The bottom of a frustrated band on an infinite decorated chain of four sites per cell

The operator cᵢ† puts a particle on site i. H is the sum of h over all shifts of the site numbers by multiples of 4. Enclose the lowest one-particle energy E₀ for
  (a) h = (−2c₁†c₂ − 2c₁†c₄ − c₂†c₃ − c₂†c₄ + c₃†c₅ − 2c₃†c₆ − 2c₄†c₆ + h.c.) + c₁†c₁ + c₂†c₂ + c₄†c₄
  (b) h = (c₁†c₂ + 2c₁†c₄ + c₂†c₃ + 2c₂†c₄ + 2c₃†c₅ − 2c₃†c₆ − 2c₄†c₆ + h.c.) + 2c₃†c₃
  (c) h = (c₁†c₂ − c₁†c₄ − c₂†c₃ + c₂†c₄ − c₃†c₅ + c₃†c₆ + c₄†c₆ + h.c.) + 2c₁†c₁ + 2c₃†c₃
  (d) h = (2c₁†c₂ + c₁†c₄ + c₂†c₃ + c₂†c₄ + c₃†c₅ + 2c₃†c₆ + c₄†c₆ + h.c.) + c₄†c₄

Bounds are rounded outwards (lower ones down, upper ones up). Percentages come from the rounded numbers as printed.

(a) For amplitudes that gain a phase z = exp(ik) per cell, H becomes
  [1, −2, z⁻¹, −2]
  [−2, 1, −1 − 2z⁻¹, −1 − 2z⁻¹]
  [z, −1 − 2z, 0, 0]
  [−2, −1 − 2z, 0, 1]
Making every hopping negative can only lower E₀, as replacing ψ by |ψ| shows. The least ratio Hψ/ψ of any positive ψ is then a lower bound (Barta). With all hoppings negative and z = 1, (3, 4, 3, 3) goes to (−14, −20, −15, −15), so E₀ ≥ −5.

With the true signs, and x = cos k in [−1, 1], the leading minors of H + 4.3 are
  5.3
  24.09
  −17.2x + 79.787 ≥ 62.587, least at x = 1
  16x² − 211.12x + 208.3611 ≥ 13.2411, least at x = 1
The last is never negative and the others are positive, so by Sylvester's criterion E₀ ≥ −4.3. But det(H + 4.2) = 16x² − 201.92x + 177.3936 is −8.5264 at x = 1, so a level lies below −4.2.

Hence −4.3 ≤ E₀ ≤ −4.2, a gap of 2.0% of the upper bound's depth below the spectrum's mean (at 3/4). Numerically (uncertified) E₀ ≈ −4.2405, so the lower bound has 60% of the slack.

(b) Now H(z) is
  [0, 1, 2z⁻¹, 2]
  [1, 0, 1 − 2z⁻¹, 2 − 2z⁻¹]
  [2z, 1 − 2z, 2, 0]
  [2, 2 − 2z, 0, 0]
With all hoppings negative and z = 1, (6, 9, 5, 8) goes to (−35, −53, −29, −48), so E₀ ≥ −6.

With the true signs, the leading minors of H + 4.8 are
  4.8
  22.04
  23.2x + 98.672 ≥ 75.472, least at x = −1
  32x² + 222.08x + 204.3456 ≥ 14.2656, least at x = −1
So E₀ ≥ −4.8. But det(H + 4.7) = 32x² + 209.48x + 171.4341 is −6.0459 at x = −1, so a level lies below −4.7.

Hence −4.8 ≤ E₀ ≤ −4.7, a gap of 1.9% of the upper bound's depth below the spectrum's mean (at 1/2). Numerically E₀ ≈ −4.7311, so the lower bound has 69% of the slack.

(c) Now H(z) is
  [2, 1, −z⁻¹, −1]
  [1, 0, −1 + z⁻¹, 1 + z⁻¹]
  [−z, −1 + z, 2, 0]
  [−1, 1 + z, 0, 0]
With all hoppings negative and z = 1, (3, 6, 3, 5) goes to (−8, −19, −9, −15), so E₀ ≥ −19/6 ≥ −3.17.

With the true signs, the leading minors of H + 2.5 are
  4.5
  10.25
  11x + 32.625 ≥ 21.625, least at x = −1
  4x² − 22x + 20.8125 ≥ 2.8125, least at x = 1
So E₀ ≥ −2.5. But det(H + 2.4) = 4x² − 21.6x + 11.1936 is −6.4064 at x = 1, so a level lies below −2.4.

Hence −2.5 ≤ E₀ ≤ −2.4, a gap of 2.9% of the upper bound's depth below the spectrum's mean (at 1). Numerically E₀ ≈ −2.4709, so the upper bound has 71% of the slack.

(d) Now H(z) is
  [0, 2, z⁻¹, 1]
  [2, 0, 1 + 2z⁻¹, 1 + z⁻¹]
  [z, 1 + 2z, 0, 0]
  [1, 1 + z, 0, 1]
With all hoppings negative and z = 1, (3, 4, 3, 2) goes to (−13, −19, −15, −9), so E₀ ≥ −5.

With the true signs, the leading minors of H + 3.6 are
  3.6
  8.96
  −10.4x + 18.656 ≥ 8.256, least at x = 1
  −4x² − 59.36x + 66.3376 ≥ 2.9776, least at x = 1
So E₀ ≥ −3.6. But det(H + 3.5) = −4x² − 55.5x + 53.6875 is −5.8125 at x = 1, so a level lies below −3.5.

Hence −3.6 ≤ E₀ ≤ −3.5, a gap of 2.7% of the upper bound's depth below the spectrum's mean (at 1/4). Numerically E₀ ≈ −3.5678, so the upper bound has 68% of the slack.